Sums of squares for a spin-½ chain with XXX, XX, XZ and ZZ terms

Each site n ∈ ℤ has a spin ½, with Pauli matrices Xₙ, Yₙ, Zₙ, and

H = Σₙ [XₙXₙ₊₁Xₙ₊₂ − 1.5 XₙXₙ₊₁ + 0.25 XₙZₙ₊₁ + 1.5 ZₙZₙ₊₁].

Bound the ground-state energy per site, e, by writing H as a constant plus squares.

Bounds are rounded outwards (lower ones down, upper ones up), but values after ≈ are rounded to the nearest. Gaps come from the printed numbers.

Term by term, e ≥ −4.25. Anticommuting terms do better, with a term shared among its translates where that helps: (0.125X₁Z₂ + 1.5Z₁Z₂ − 1.5X₂X₃ + 0.125X₂Z₃)² = 4.53125, which leaves X₁X₂X₃, so e ≥ −√4.53125 − 1 ≥ −3.129.

A square A†A has a nonnegative mean, and a Pauli string's lies in [−1, 1]. Write ≃ for equality once summed over translates.
A = 5 + 2X₁Z₂ − 3X₂X₃ + 2X₁X₂X₃ has A†A = 42 − 12X₁ + 20X₁Z₂ − 30X₂X₃ + 20X₁X₂X₃ ≃ 42 − 12X₁ − 30X₁X₂ + 20X₁Z₂ + 20X₁X₂X₃.
B = 12 + 3X₃ − 5X₂X₃ + 6Z₃Z₄ + 3X₁X₂X₃ has B†B = 223 − 30X₁ − 30X₂ + 72X₃ + 18X₁X₂ − 120X₂X₃ + 144Z₃Z₄ + 72X₁X₂X₃ ≃ 223 + 12X₁ − 102X₁X₂ + 144Z₁Z₂ + 72X₁X₂X₃.
The summand of H is then ≃ (1/80) A†A + (1/96) B†B − 1367/480 + (1/40) X₁ − (1/16) X₁X₂, so e ≥ −1367/480 − 1/40 − 1/16 = −1409/480 ≈ −2.9354.

Matrix-product states of bond dimension χ give e ≤ −2.7291 (χ = 2), −2.7309 (χ = 4) and −2.7310 (χ = 8 to 32). From its unrounded means, the best has ⟨A†A⟩ = 6.9 and ⟨B†B⟩ = 10.6. With their weights these contribute 0.086 + 0.110 = 0.196 to its excess of about 0.204 over −1409/480, and the leftover strings the rest. The best product state found has −2.5035, which puts the correlation energy at about 0.2275. Gaps to −2.7310 below are fractions of that.

A semidefinite program finds the best squares built from all strings, of limited length, in a window of sites, with leftover terms of H bounded by their size:

most factors | most sites spanned | window | strings | e ≥ | gap | time
1 | 1 | 4 | 13 | −4.011 | 563% | 0.01 s
1 | 1 | 12 | 37 | −4.011 | 563% | 0.02 s
2 | 2 | 4 | 40 | −2.760 | 13% | 0.02 s
2 | 2 | 10 | 112 | −2.742 | 4.8% | 0.3 s
2 | 3 | 6 | 100 | −2.7359 | 2.2% | 0.2 s
3 | 3 | 4 | 112 | −2.756 | 11% | 0.1 s
3 | 3 | 6 | 208 | −2.7350 | 1.8% | 2 s
2 | 3 | 10 | 184 | −2.7326 | 0.70% | 2 s

So −2.7326 ≤ e ≤ −2.7310. The lower bound comes from the row (2, 3, 10), by a separate certificate that is not printed. The row (2, 3, 6) falls from −2.7359 to −2.7367 when the squares may not use Xₙ anywhere, −2.7362 without Yₙ, −2.7362 without Zₙ, −2.7360 without YₙZₙ₊₁, −2.7360 without ZₙYₙ₊₁, −2.7360 without YₙXₙ₊₁, −2.7360 without ZₙXₙ₊₁ and −2.7360 without XₙZₙ₊₁. Other strings, which it uses no more than these, were not tested.

uncertified mean | best row's optimum | trial state
XₙXₙ₊₁Xₙ₊₂ | −0.904 | −0.906
XₙXₙ₊₁ | 0.904 | 0.907
XₙZₙ₊₁ | −0.033 | −0.033
ZₙZₙ₊₁ | −0.309 | −0.304
Xₙ | −0.901 | −0.905